Lowest level of a polyomino of 13 squares with free, repulsive and attractive walls

· · · A B ·
C D · E F ·
G H I J K L
· · · M · ·

In the union of these 13 unit squares, a particle has the energy ∫|∇ψ|² + ∮αψ², so that ∂ψ/∂n + αψ = 0 on the boundary. Here α = −1 along the left of M; α = 5 along the left of CG, the right of M and the top of L; and α = 0 (free, or Neumann) on every other wall. Bound the lowest eigenvalue λ, in the continuum, and decide its sign. Also bound s = ∫ψ² over the wall with α = −1, for the normalized ground state.

Bounds are rounded outwards (lower ones down, upper ones up). Gaps and the bounds on s come from the printed numbers.

A constant ψ gives λ ≤ (5×4 − 1×1)/13 = 19/13. Along a straight run of squares, the energy per unit probability is at least the lowest level of an interval with the same length and end coefficients.

direction | runs | length | α at the ends | level ≥
along x | AB, EF | 2 | 0, 0 | 0
along x | CD | 2 | 0, 5 | 0.5104
along x | GHIJKL | 6 | 0, 5 | 0.0641
along x | M | 1 | −1, 5 | −0.4356
along y | AEJM | 4 | 0, 0 | 0
along y | BFK | 3 | 0, 0 | 0
along y | CG, DH | 2 | 0, 0 | 0
along y | I | 1 | 0, 0 | 0
along y | L | 1 | 0, 5 | 1.7261

No square's two runs are cheaper than M's, so slicing gives λ ≥ −0.4356.

From above, try a piecewise bilinear ψ with these corner values:

 ·  ·  · 12 12 12  ·
 1  4  5 11 11 11  ·
 1  4  7 10  9  4  0
 1  4  8 12  5  4  3
 ·  ·  · 20  2  ·  ·

Summed over A to M, ∫|∇ψ|² = (6 + 6 + 54 + 34 + 16 + 184 + 54 + 76 + 88 + 138 + 94 + 60 + 1096)/6 = 953/3 and ∫ψ² = (4764 + 4764 + 252 + 916 + 3790 + 2842 + 252 + 1228 + 3124 + 2976 + 1132 + 300 + 3940)/36 = 7570/9. The integral of ψ² is 784/3 where α = −1 and 61/3 where α = 5. So λ ≤ 711/3785 ≤ 0.1879.

Hersch's method gives each shared edge its own number p, and adds p∫ψ² over that edge to the energy on one side and −p∫ψ² on the other, which changes nothing in total. Each square then separates into intervals with these Robin coefficients at their ends (α at walls), and λ is at least the lowest square's level. The table gives each interval's two coefficients and its ground state, with rounded constants and coordinates measured within the square, and adds up the exact levels, each rounded down.

square | x ends: ground state | y ends: ground state | level ≥
A | (0, 0.01): cos(0.0998x) | (0.03, 0): cos(0.172(1−y)) | 0.0099 + 0.0297 = 0.0396
B | (−0.01, 0): cosh(0.100(1−x)) | (0.05, 0): cos(0.222(1−y)) | −0.0101 + 0.0491 = 0.0390
C | (5, −0.76): sin(0.425x + 0.085) | (−0.14, 0): cosh(0.383(1−y)) | 0.1810 − 0.1468 = 0.0342
D | (0.76, 0): cos(0.775(1−x)) | (−0.47, 0): cosh(0.744(1−y)) | 0.6012 − 0.5538 = 0.0474
E | (0, 0.08): cos(0.279x) | (−0.01, −0.03): cosh(0.201y − 0.050) | 0.0779 − 0.0403 = 0.0376
F | (−0.08, 0): cosh(0.287(1−x)) | (0.18, −0.05): cos(0.340y − 0.49) | −0.0822 + 0.1159 = 0.0337
G | (5, −0.87): sinh(0.305x + 0.061) | (0, 0.14): cos(0.366y) | −0.0929 + 0.1337 = 0.0408
H | (0.87, −0.67): sinh(0.600x + 0.85) | (0, 0.47): cos(0.636y) | −0.3595 + 0.4048 = 0.0453
I | (0.67, −0.37): sin(0.218x + 0.31) | (0, 0): 1 | 0.0473
J | (0.37, 0.39): cos(0.845x − 0.41) | (−0.56, 0.01): cosh(0.821(1−y) + 0.012) | 0.7141 − 0.6740 = 0.0401
K | (−0.39, 1.12): sin(0.485(1−x) + 0.41) | (0, −0.18): cosh(0.437y) | 0.2350 − 0.1914 = 0.0436
L | (−1.12, 0): cosh(1.30(1−x)) | (0, 5): cos(1.31y) | −1.6895 + 1.7261 = 0.0366
M | (−1, 5): sinh(0.660(1−x) + 0.13) | (0, 0.56): cos(0.685y) | −0.4356 + 0.4694 = 0.0338

Hence λ ≥ 0.0337, set by F. Subdividing tightens this. Each row below uses the optimal p on its grid for the lower bound, and Rayleigh–Ritz with piecewise biquadratic functions for the upper one. The best trial state's kinetic energy is 0.513. Graded parts grow as 1:3:5:… from both ends.

parts per side | numbers p | functions | lower | upper | gap/kinetic energy | time
1 | 15 | 75 | 0.0384 | 0.1343 | 19% | 9 ms
2 equal | 82 | 253 | 0.0843 | 0.1230 | 7.5% | 20 ms
4 graded | 372 | 921 | 0.1059 | 0.1170 | 2.2% | 40 ms
8 graded | 1576 | 3505 | 0.1129 | 0.1159 | 0.58% | 0.1 s
16 graded | 6480 | 13665 | 0.11490 | 0.11566 | 0.15% | 0.7 s

The attraction is too weak to pull λ below zero, which the printed certificate is the first to prove.

If α = −1 is changed to β, the old ground state shows that the new level is at most 0.11566 + (β + 1)s.

β | lower | upper | hence
−1.5 | −0.7439 | −0.7402 | s ≤ 1.72
−1.1 | 0.0450 | 0.0468 | s ≤ 0.707
−0.9 | 0.1521 | 0.1532 | s ≥ 0.364
−0.5 | 0.20381 | 0.20466 | s ≥ 0.176

The best biquadratic trial state has s = 0.498.